Interstitial ordering on the triangular lattice, with a hard core, V₃, V₄ and V₆

The infinite triangular lattice consists of the integer points (x, y), with metric R² = x² + xy + y². Each site has an occupation n = 0 or 1, and H = Σ V nᵢnⱼ, counting each pair once, with couplings labelled by symmetry class. No two particles may form a pair of class 1 or 2. The particles model guest atoms in one gallery of a layered host, ignoring any lower symmetry of the host.

class | R² | example | pairs per site
1 | 1 | (0,0) to (1,0) | 3
2 | 3 | (0,0) to (1,1) | 3
3 | 4 | (0,0) to (2,0) | 3
4 | 7 | (0,0) to (2,1) | 6
6 | 12 | (0,0) to (2,2) | 3

Bound the least energy per site E₀ at each filling θ from 0 to close packing, for (V₃, V₄, V₆) = (3, −1, 1), (4, 1, 1), (10, 3, −3), (6, 1, −1) and (20, 20, 17).

With spatial averages θ = ⟨n⟩ and P = ⟨nᵢnⱼ⟩, the energy per site is E = 3V₃P₃ + 6V₄P₄ + 3V₆P₆. An inequality that holds in every state of a small cluster can be averaged over all the cluster's symmetry images. That makes it a linear constraint on these moments in any configuration, periodic or not. Below, a, b, c, … are the values on a cluster's sites, in order, and brackets give the classes of their pairs. Coexisting domains of two structures attain the chord between their points (θ, E). Kanamori's method proves a chord to be E₀ by writing E minus the chord as a sum of nonnegative terms.

For (3, −1, 1), E = 9P₃ − 6P₄ + 3P₆. A search of periodic cells suggests these structures, with moments (θ, P₃, P₄, P₆):
I: the empty lattice; (0, 0, 0, 0); E = 0
II: particles only where 2x − y ≡ 0 mod 7 (7-site √7×√7 cell); (1/7, 0, 1/14, 0); E = −3/7
III: particles only where 6x − y ≡ 0, 2, 11, 14, 23, 25, 34 mod 43 (43-site √43×√43 cell); (7/43, 2/43, 2/43, 0); E = 6/43
IV: particles only where 4x − y ≡ 0, 2, 10, 12 mod 23 (23-site cell); (4/23, 5/69, 5/138, 1/69); E = 11/23
V: particles only where 4x − y ≡ 0, 2 mod 10 (10-site cell); (1/5, 2/15, 1/60, 1/15); E = 13/10
VI: particles only at (0,0), with periods (2,0), (0,2) (4-site 2×2 cell); (1/4, 1/4, 0, 1/4); E = 3

On the 8-site cluster a (0,0), b (1,0), c (2,0), d (0,1), e (2,1), f (0,2), g (1,2), k (2,2), add these lines, whose means follow the arrows:
  a + k → 2θ
  cf − (ac + af + ck + fk) → −3P₃
  −(ae + ag + bk + dk) → −4P₄
  ak → P₆
Over 26 allowed states the least sum is 0, so L₁ = 2θ − 3P₃ − 4P₄ + P₆ ≥ 0.
Chord I–II is exact, as E + 3θ = (3/2)L₁ + (27/2)P₃ + (3/2)P₆ ≥ 0.
On the centred hexagon a (1,0), b (2,0), c (0,1), d (1,1), e (2,1), f (0,2), g (1,2) [ab, ac, ad, ae, af, bc, bd, be, bg, cd, cf, cg, de, df, dg, ef, eg, fg excluded; ag, bf, ce in class 3], the integer N = a+b+c+d+e+f+g has ⟨N⟩ = 7θ and ⟨N²⟩ = 7θ + 6P₃, so (N−1)(N−2) ≥ 0 gives L₂ = 1 − 7θ + 3P₃ ≥ 0.
Chord II–III is exact, as E − ((57/2)θ − 9/2) = (3/2)L₁ + (9/2)L₂ + (3/2)P₆ ≥ 0.
On the centred triangle a (2,−2), b (−2,0), c (0,0), d (0,2) [ac, bc, cd in 3; ab, ad, bd in 6], N = a+b−c+d has ⟨N⟩ = 2θ and ⟨N²⟩ = 4θ − 6P₃ + 6P₆, so N(N−1) ≥ 0 gives L₃ = θ − 3P₃ + 3P₆ ≥ 0.
Chord III–IV is not proved: E − ((335/11)θ − 637/132) = (3/2)L₁ + (637/132)L₂ + (43/132)L₃ + (23/44)P₆ ≥ 0 falls 1/132 short, at moments (1/6, 1/18, 1/24, 0) for which no structure was found.
Chord IV–V is exact, as E − ((63/2)θ − 5) = (3/2)L₁ + 5L₂ + (1/2)L₃ ≥ 0.
On (−2,0), (0,0), (0,2) [ab, bc in 3; ac in 6], (a−b+c)(a−b+c−1) ≥ 0 gives L₄ = θ − 2P₃ + P₆ ≥ 0.
Chord V–VI is exact, as E − (34θ − 11/2) = (3/2)L₁ + (11/2)L₂ + (3/2)L₄ ≥ 0.
On (0,0), (2,2) [in class 6], L₅ = ⟨b(1−a)⟩ = θ − P₆ ≥ 0.
Also 1/4 − θ = (1/4)L₂ + (3/8)L₄ + (3/8)L₅, so VI is close-packed.

So at chemical potential μ the ground state has θ = 1/7 for −3 < μ < 57/2 and θ = 1/5 for 63/2 < μ < 34. This leaves out the structures next to an unproved chord. A linear program at fixed θ also bounds E₀, starting from the range that the one-site moment leaves each term alone (Fréchet's inequalities). The table gives its bound at the θ of II, III, IV, V and VI as larger clusters are admitted, and the worst gap there, relative to |E| = 3 of VI.

θ | 1/7 | 7/43 | 4/23 | 1/5 | 1/4 | gap
each term alone (Fréchet) | −6/7 | −42/43 | −24/23 | −6/5 | −3/2 | 150%
plus L on ≤ 3 sites | −6/7 | −42/43 | −24/23 | −6/5 | −3/2 | 150%
plus L on ≤ 4 sites | −6/7 | −42/43 | −24/23 | −6/5 | −3/2 | 150%
plus L on ≤ 7 sites | −6/7 | −24/43 | −8/23 | 1/5 | 3/2 | 50%
plus L on ≤ 8 sites | −3/7 | 6/43 | 11/23 | 13/10 | 3 | 0

For (4, 1, 1), E = 12P₃ + 6P₄ + 3P₆. The candidates are:
I: θ = 0, E = 0
VII: particles only at (0,0), with periods (3,0), (0,3) (9-site 3×3 cell); (1/9, 0, 0, 0); E = 0
II: θ = 1/7, E = 3/7
VIII: particles only where 2x − y ≡ 0 mod 6 (6-site cell); (1/6, 1/18, 1/36, 0); E = 5/6
V: θ = 1/5, E = 19/10
VI: θ = 1/4, E = 15/4

Chord I–VII is exact, as E = 12P₃ + 6P₄ + 3P₆ ≥ 0.
On a (2,−1), b (0,0), c (1,0), d (2,0), e (0,1), f (1,1), g (2,1), k (0,2), l (1,2) [ab, ac, ad, af, bc, be, bf, cd, ce, cf, cg, ck, de, df, dg, dl, ef, ek, el, fg, fk, fl, gk, gl, kl excluded; ae, ag, bd, bk, cl, dk, eg in 3; ak, al, bg, bl in 4], N = a+b+c+d+e+f+g+k+l has ⟨N⟩ = 9θ and ⟨N²⟩ = 9θ + 14P₃ + 8P₄, so (N−1)(N−2) ≥ 0 gives L₆ = 1 − 9θ + 7P₃ + 4P₄ ≥ 0.
Chord VII–II is exact, as E − ((27/2)θ − 3/2) = (3/2)L₆ + (3/2)P₃ + 3P₆ ≥ 0.
Chord II–VIII is exact, as E − (17θ − 2) = (1/2)L₂ + (3/2)L₆ + 3P₆ ≥ 0.
On a (1,−1), b (2,−1), c (0,0), d (1,0), e (2,0), f (3,0), g (0,1), k (1,1), l (2,1), m (0,2), add:
  −(a + b + d + e + f + g + k + m) → −8θ
  ak + bg + df + em → 4P₃
  af + am + bm + fg + fm − cl → 4P₄
Over 31 allowed states the least sum is −1, so L₇ = 1 − 8θ + 4P₃ + 4P₄ ≥ 0.
Chord VIII–V is exact, as E − (32θ − 9/2) = 3L₂ + L₃ + (3/2)L₇ ≥ 0.
Chord V–VI is exact, as E − (37θ − 11/2) = 4L₂ + 3L₄ + (3/2)L₇ ≥ 0.
So θ = 1/9 for 0 < μ < 27/2, θ = 1/7 for 27/2 < μ < 17, θ = 1/6 for 17 < μ < 32 and θ = 1/5 for 32 < μ < 37.

For (10, 3, −3), E = 30P₃ + 18P₄ − 9P₆. The candidates are:
I: θ = 0, E = 0
IX: particles only at (0,0), with periods (2,2), (−2,4) (12-site 2√3×2√3 cell); (1/12, 0, 0, 1/12); E = −3/4
X: particles only at (0,0), (0,2), with periods (2,2), (−2,4) (12-site 2√3×2√3 cell); (1/6, 1/12, 0, 1/6); E = 1
VI: θ = 1/4, E = 21/4

Chord I–IX is exact, as E + 9θ = 9L₅ + 30P₃ + 18P₄ ≥ 0.
On a (0,0), b (1,0), c (0,1), d (2,2) [ab, ac, bc excluded; bd, cd in 4; ad in 6], N = a+b+c−d has ⟨N⟩ = 2θ and ⟨N²⟩ = 4θ − 4P₄ − 2P₆, so N(N−1) ≥ 0 gives L₈ = θ − 2P₄ − P₆ ≥ 0.
On a (0,−1), b (1,−1), c (2,−1), d (−1,0), e (0,0), f (1,0), g (2,0), k (−1,1), l (0,1), m (1,1), o (2,1), p (−1,2), r (0,2), add:
  2o − (b + c + d + e + f + g + k + l + m + p + r) → −9θ
  ac + al + bk + bm + cl + df + dp + eg + er + fp + gr + km → 12P₃
  ap + bp + br + cd + ck + cr + dm + dr + gk + gp − 2eo → 8P₄
  −3ao → −3P₆
  cp + dg − 2ko → 0, in a further class 5, with R² = 9
Over 74 allowed states the least sum is −1, so L₉ = 1 − 9θ + 12P₃ + 8P₄ − 3P₆ ≥ 0.
Chord IX–X is exact, as E − (21θ − 5/2) = (1/2)L₅ + L₈ + (5/2)L₉ ≥ 0.
Chord X–VI is exact, as E − (51θ − 15/2) = 3L₅ + (15/2)L₇ + 6L₈ ≥ 0.
So θ = 1/12 for −9 < μ < 21 and θ = 1/6 for 21 < μ < 51.

For (6, 1, −1), E = 18P₃ + 6P₄ − 3P₆. The candidates are:
I: θ = 0, E = 0
IX: θ = 1/12, E = −1/4
XI: particles only where 2x − y ≡ 0 mod 8 (8-site cell); (1/8, 0, 1/24, 1/24); E = 1/8
II: θ = 1/7, E = 3/7
X: θ = 1/6, E = 1
VI: θ = 1/4, E = 15/4

Chord I–IX is exact, as E + 3θ = 3L₅ + 18P₃ + 6P₄ ≥ 0.
On the sites of L₉, add:
  2o − (b + c + d + e + f + g + k + l + m + p + r) → −9θ
  3bk + ac + al + bm + cl + df + dp + eg + er + fp + gr + km → 14P₃
  ap + bp + br + cd + ck + cr + dm + dr + gk + gp − 2(bo + eo) → 6P₄
  −3ao → −3P₆
  cp + dg − 2ko → 0, in class 5
Over 74 allowed states the least sum is −1, so L₁₀ = 1 − 9θ + 14P₃ + 6P₄ − 3P₆ ≥ 0.
Chord IX–XI is exact, as E − (9θ − 1) = L₁₀ + 4P₃ ≥ 0.
On a (1,−1), b (2,−1), c (0,0), d (1,0), e (2,0), f (3,0), g (−1,1), k (0,1), l (1,1), m (2,1), o (−1,2), p (0,2), r (1,2), s (0,3), add:
  f + s − 2(b + m + o + r) − 3(a + g) − 4(c + d + e + k + l + p) → −36θ
  4(ce + cp + ep) + 3(al + gl) + 2(ag + bk + bm + do + dr + km + or) + df + ks − (fr + ms) → 32P₃
  3(ap + eg) + 2(ao + bg + bp + cm + cr + eo) + am + gr − (ds + es + fk + fp) → 16P₄
  −2(bs + fo) → −4P₆
  ar + gm − 2fs → 0, in class 5
Over 103 allowed states the least sum is −4, so L₁₁ = 1 − 9θ + 8P₃ + 4P₄ − P₆ ≥ 0.
Chord XI–II is exact, as E − (17θ − 2) = L₈ + 2L₁₁ + 2P₃ ≥ 0.
On a (−1,0), b (0,0), c (1,0), d (2,0), e (3,0), f (−1,1), g (0,1), k (1,1), l (2,1), m (−2,2), o (−1,2), p (0,2), r (1,2), s (2,2), add:
  −(b + d + o + r) − 4(c + f + g + k + l + p) → −28θ
  4(fk + gl) + 2(bp + co + cr + dp) + ao + bm + ds + er − 2(bd + or) → 16P₃
  bl + df + fr + lo − 2(br + do) → 0, in class 4
  −(ar + bs + dm + eo) → −4P₆
  4fl − (ad + be + mr + os) → 0, in class 5
Over 122 allowed states the least sum is −4, so L₁₂ = 1 − 7θ + 4P₃ − P₆ ≥ 0.
Chord II–X is exact, as E − (24θ − 3) = (3/2)L₁₁ + (3/2)L₁₂ ≥ 0.
Chord X–VI is exact, as E − (33θ − 9/2) = (3/2)L₇ + 3L₁₂ ≥ 0.
So θ = 1/12 for −3 < μ < 9, θ = 1/8 for 9 < μ < 17, θ = 1/7 for 17 < μ < 24 and θ = 1/6 for 24 < μ < 33.

For (20, 20, 17), E = 60P₃ + 120P₄ + 51P₆. The candidates are:
I: θ = 0, E = 0
VII: θ = 1/9, E = 0
XII: particles only where 5x − 3y ≡ 0, 1, 10, 16, 25, 31 mod 40 (40-site cell); (3/20, 1/20, 1/80, 0); E = 9/2
VIII: θ = 1/6, E = 20/3
V: θ = 1/5, E = 67/5
VI: θ = 1/4, E = 111/4

Chord I–VII is exact, as E = 60P₃ + 120P₄ + 51P₆ ≥ 0.
On a (0,−1), b (1,−1), c (0,0), d (1,0), e (2,0), f (0,1), g (1,1), k (2,1), l (−1,2), add:
  −(a + b + c + d + e + f + g + k + l) → −9θ
  af + bg + ce + dl + fk → 5P₃
  ae + ag + al + bk + bl + ck + el + kl → 8P₄
  ak → P₆
Over 28 allowed states the least sum is −1, so L₁₃ = 1 − 9θ + 5P₃ + 8P₄ + P₆ ≥ 0.
On a (1,−1), b (2,−1), c (3,−1), d (0,0), e (1,0), f (2,0), g (3,0), k (−1,1), l (0,1), m (1,1), o (2,1), p (−1,2), r (0,2), s (1,2), t (2,2), u (0,3), add:
  −(b + c + d + g + k + o + p + r + t + u) − 2(e + f + l + m) → −18θ
  bl + cm + df + eg + ep + es + fr + ft + km + lo + lu − (gs + ps) → 9P₃
  2(ag + ap) + bk + br + cd + cl + cs + ct + do + et + eu + fk + fp + fu + gl + ks + ku + lt → 20P₄
  2gp + bu + dt → 4P₆
  bp + dg − 2as → 0, in class 5
Over 166 allowed states the least sum is −2, so L₁₄ = 2 − 18θ + 9P₃ + 20P₄ + 4P₆ ≥ 0.
Chord VII–XII is exact, as E − ((810/7)θ − 90/7) = (30/7)L₁₃ + (30/7)L₁₄ + (207/7)P₆ ≥ 0.
Chord XII–VIII is exact, as E − (130θ − 15) = 5L₃ + 15L₁₃ + 21P₆ ≥ 0.
On a (1,−2), b (0,−1), c (1,−1), d (0,0), e (1,0), f (2,0), g (3,0), k (−1,1), l (0,1), m (1,1), o (2,1), p (−1,2), r (0,2), add:
  −(a + b + d + e + g + k + m + o + r) − 2(c + f + l + p) → −17θ
  bl + ck + cm + df + ep + fr + lo → 7P₃
  2(cp + fp) + af + ak + al + bf + bp + cg + co + cr + fk + gl + gr + op → 16P₄
  ag + ap + gp → 3P₆
Over 83 allowed states the least sum is −2, so L₁₅ = 2 − 17θ + 7P₃ + 16P₄ + 3P₆ ≥ 0.
Chord VIII–V is exact, as E − (202θ − 27) = 12L₂ + (19/2)L₃ + (15/2)L₁₅ ≥ 0.
Chord V–VI is exact, as E − (287θ − 44) = 14L₂ + 51L₄ + 30L₇ ≥ 0.
So θ = 1/9 for 0 < μ < 810/7, θ = 3/20 for 810/7 < μ < 130, θ = 1/6 for 130 < μ < 202 and θ = 1/5 for 202 < μ < 287.

The searches whose results were kept took 1 s, with candidate clusters and inequalities already listed.